When does the finite-range well r − 1 − ln r first bind in the s wave? Pointwise and averaged bounds

Take H = −∇² − g v(r) (ħ = 1, mass ½) in the continuum in three dimensions, with v(r) = r − 1 − ln r for r < 1 and v = 0 beyond. Bound states with ℓ = 0 appear at g = g₁, g₂, …. Write the radial function at zero energy as f, and bound g₁ by iterating from f₀ = 1. Compare the start 1 − r²/3, and the case of ℓ = 1.

Bounds are rounded outwards (lower ones down, upper ones up), and Temple's parameter ρ is rounded down. Errors and gaps come from the printed numbers.

Let h = Gf be the bounded solution of −h″ − 2h′/r = v f on r ≤ 1 with h′(1) = −h(1), which joins on to the radial function 1/r outside. G has a positive kernel and eigenvalues 1/gⱼ, so g₁ lies between the extremes of f/Gf for any positive f (Collatz–Wielandt). Put fₙ₊₁ = Gfₙ.

v f₀ = −1 − ln(r) + r
f₁ = 1/12 + r²/36 + r² ln(r)/6 − r³/12
f₀/f₁ has its minimum 1/(1/12) = 12 at r = 0, and has its maximum 1/(1/36) = 36 at r = 1.
v f₁ = −1/12 − ln(r)/12 + r/12 − r²/36 − 7r² ln(r)/36 − r² ln²(r)/6 + r³/9 + r³ ln(r)/4 − r⁴/12
f₂ = 19/3600 + r²/432 + r² ln(r)/72 − r³/144 − r⁴/2250 + r⁴ ln(r)/450 + r⁴ ln²(r)/120 − 7r⁵/10800 − r⁵ ln(r)/120 + r⁶/504
f₁/f₂ has its minimum (1/12)/(19/3600) = 300/19 ≈ 15.789 at r = 0, and has its maximum (1/36)/(97/63000) = 1750/97 ≈ 18.041 at r = 1. Then f₃ and f₄ are found in the same way, but not written out.

G is symmetric, so aᵢ₊ⱼ = ∫₀¹ r² v fᵢ fⱼ dr depends only on i + j, and each aₖ/aₖ₊₁ is a Rayleigh quotient above g₁.
a₀ = −1/3 + 1/9 + 1/4 = 1/36 ≈ 0.02777778
a₁ = −1/36 + 1/108 + 1/48 − 1/180 + 7/900 − 1/375 + 1/54 − 1/144 − 1/84 = 97/63000 ≈ 0.001539683, a₀/a₁ = 1750/97 ≈ 18.04124
a₂ ≈ 0.00008988305, a₁/a₂ = 889056/51901 ≈ 17.12984
a₃ ≈ 5.286927×10⁻⁶, a₂/a₃ ≈ 17.00100
a₄ ≈ 3.113718×10⁻⁷, a₃/a₄ ≈ 16.97947

Temple's inequality needs a number ρ ≤ g₂. Here Tr G = ∫₀¹ r v dr = 1/12 ≈ 0.083333, so g₁ ≤ a₁/a₂ ≤ 17.13 gives g₂ ≥ 1/(1/12 − 1/17.13) ≥ 40. With ρ = 40, g₁ ≥ (ρaₖ₊₁ − aₖ)/(ρaₖ₊₂ − aₖ₊₁) if the numerator is positive, and k = 0 gives about 0.0338095/0.00205564. The row for fₙ gives the extremes of fₙ₋₁/fₙ, and then Temple's lower and Rayleigh's upper bound from the unrounded moments up to a₂ₙ, each pair with its relative gap.

iterate | least ratio | greatest | gap/g₁ | Temple | Rayleigh | gap/g₁
f₁ | 12.0 | 36.0 | 141% | 16.44 | 17.13 | 4.1%
f₂ | 15.7 | 18.1 | 14% | 16.963 | 16.9795 | 0.097%
f₃ | 16.72 | 17.13 | 2.4% | 16.97450 | 16.97501 | 0.0030%
f₄ | 16.927 | 17.002 | 0.44% | 16.974842 | 16.9748590 | 0.00010%

A validated node count gives 16.97485406 < g₁ < 16.97485408, and g₂ ≈ 93.89. Measured from the middle of that interval, the last step divided the least ratio's error by 5.3 and Rayleigh's by 32. Knowing g₂ ≥ 93.8 would raise Temple's bound at f₂ to 16.97470, and cut its error from 0.070% to 0.00091%.

Starting instead from f₀ = 1 − r²/3:
v f₀ = −1 − ln(r) + r + r²/3 + r² ln(r)/3 − r³/3
f₁ = 19/240 + r²/36 + r² ln(r)/6 − r³/12 − 11r⁴/1200 − r⁴ ln(r)/60 + r⁵/90
f₀/f₁ has its minimum 1/(19/240) = 240/19 ≈ 12.632 at r = 0, and has its maximum (2/3)/(23/900) = 600/23 ≈ 26.087 at r = 1.
v f₁ = −19/240 − 19 ln(r)/240 + 19r/240 − r²/36 − 7r² ln(r)/36 − r² ln²(r)/6 + r³/9 + r³ ln(r)/4 − 89r⁴/1200 + 31r⁴ ln(r)/1200 + r⁴ ln²(r)/60 − 73r⁵/3600 − r⁵ ln(r)/36 + r⁶/90
f₂ = 1573/317520 + 19r²/8640 + 19r² ln(r)/1440 − 19r³/2880 − r⁴/2250 + r⁴ ln(r)/450 + r⁴ ln²(r)/120 − 7r⁵/10800 − r⁵ ln(r)/120 + 84421r⁶/44452800 − 391r⁶ ln(r)/1058400 − r⁶ ln²(r)/2520 + 647r⁷/2822400 + r⁷ ln(r)/2016 − r⁸/6480
f₁/f₂ has its minimum (19/240)/(1573/317520) = 25137/1573 ≈ 15.980 at r = 0, and has its maximum (23/900)/(1277849/889056000) = 22720320/1277849 ≈ 17.780 at r = 1.
a₀ = −1/3 + 1/9 + 1/4 + 2/15 − 2/75 − 1/9 − 1/63 + 1/441 + 1/72 = 2083/88200 ≈ 0.02361678
a₁ ≈ 0.001342392, a₀/a₁ ≈ 17.59306
a₂ ≈ 0.00007862845, a₁/a₂ ≈ 17.07260
So a₁/a₂ gives g₁ ≤ 17.073, an error of 0.58% instead of 0.91%, and f₁/f₂ lies between 15.98 and 17.79, a gap of 11% instead of 14%.

For ℓ = 1, the radial function is r f, −h″ − 4h′/r = v f with h′(1) = −3h(1), and aᵢ₊ⱼ = ∫₀¹ r⁴ v fᵢ fⱼ dr. From f₀ = 1:
v f₀ = −1 − ln(r) + r
f₁ = 1/36 + 3r²/100 + r² ln(r)/10 − r³/18
f₀/f₁ has its minimum 1/(1/36) = 36 at r = 0, and has its maximum 1/(1/450) = 450 at r = 1.
v f₁ = −1/36 − ln(r)/36 + r/36 − 3r²/100 − 13r² ln(r)/100 − r² ln²(r)/10 + 77r³/900 + 7r³ ln(r)/45 − r⁴/18
f₂ = 13/27000 + r²/1200 + r² ln(r)/360 − r³/648 + 13r⁴/137200 + 9r⁴ ln(r)/4900 + r⁴ ln²(r)/280 − 7r⁵/8000 − 7r⁵ ln(r)/1800 + r⁶/972
f₁/f₂ has its minimum (1/36)/(13/27000) = 750/13 ≈ 57.692 at r = 0, and has its maximum (1/450)/(2689/133358400) = 296352/2689 ≈ 110.21 at r = 1.
a₀ = −1/5 + 1/25 + 1/6 = 1/150 ≈ 0.006666667
a₁ = −1/180 + 1/900 + 1/216 − 3/700 + 13/4900 − 1/1715 + 77/7200 − 7/2880 − 1/162 = 2689/44452800 ≈ 0.00006049113, a₀/a₁ = 296352/2689 ≈ 110.2090
a₂ ≈ 6.8477636×10⁻⁷, a₁/a₂ = 439248150/4972411 ≈ 88.33706
a₃ ≈ 8.2549477×10⁻⁹, a₂/a₃ ≈ 82.95345
a₄ ≈ 1.0164954×10⁻¹⁰, a₃/a₄ ≈ 81.20989
Tr G² = 31/162000 ≈ 0.00019136 and g₁ ≤ a₁/a₂ ≤ 88.34 allow ρ = 125. Temple's quotient at f₂ is about (3.47092×10⁻⁷)/(4.45124×10⁻⁹), so the moments give 77.9 ≤ g₁ ≤ 81.3, while f₁/f₂ lies between 57.6 and 110.3. These gaps are 4.2% and 66% of the node count's g₁ ≈ 80.20.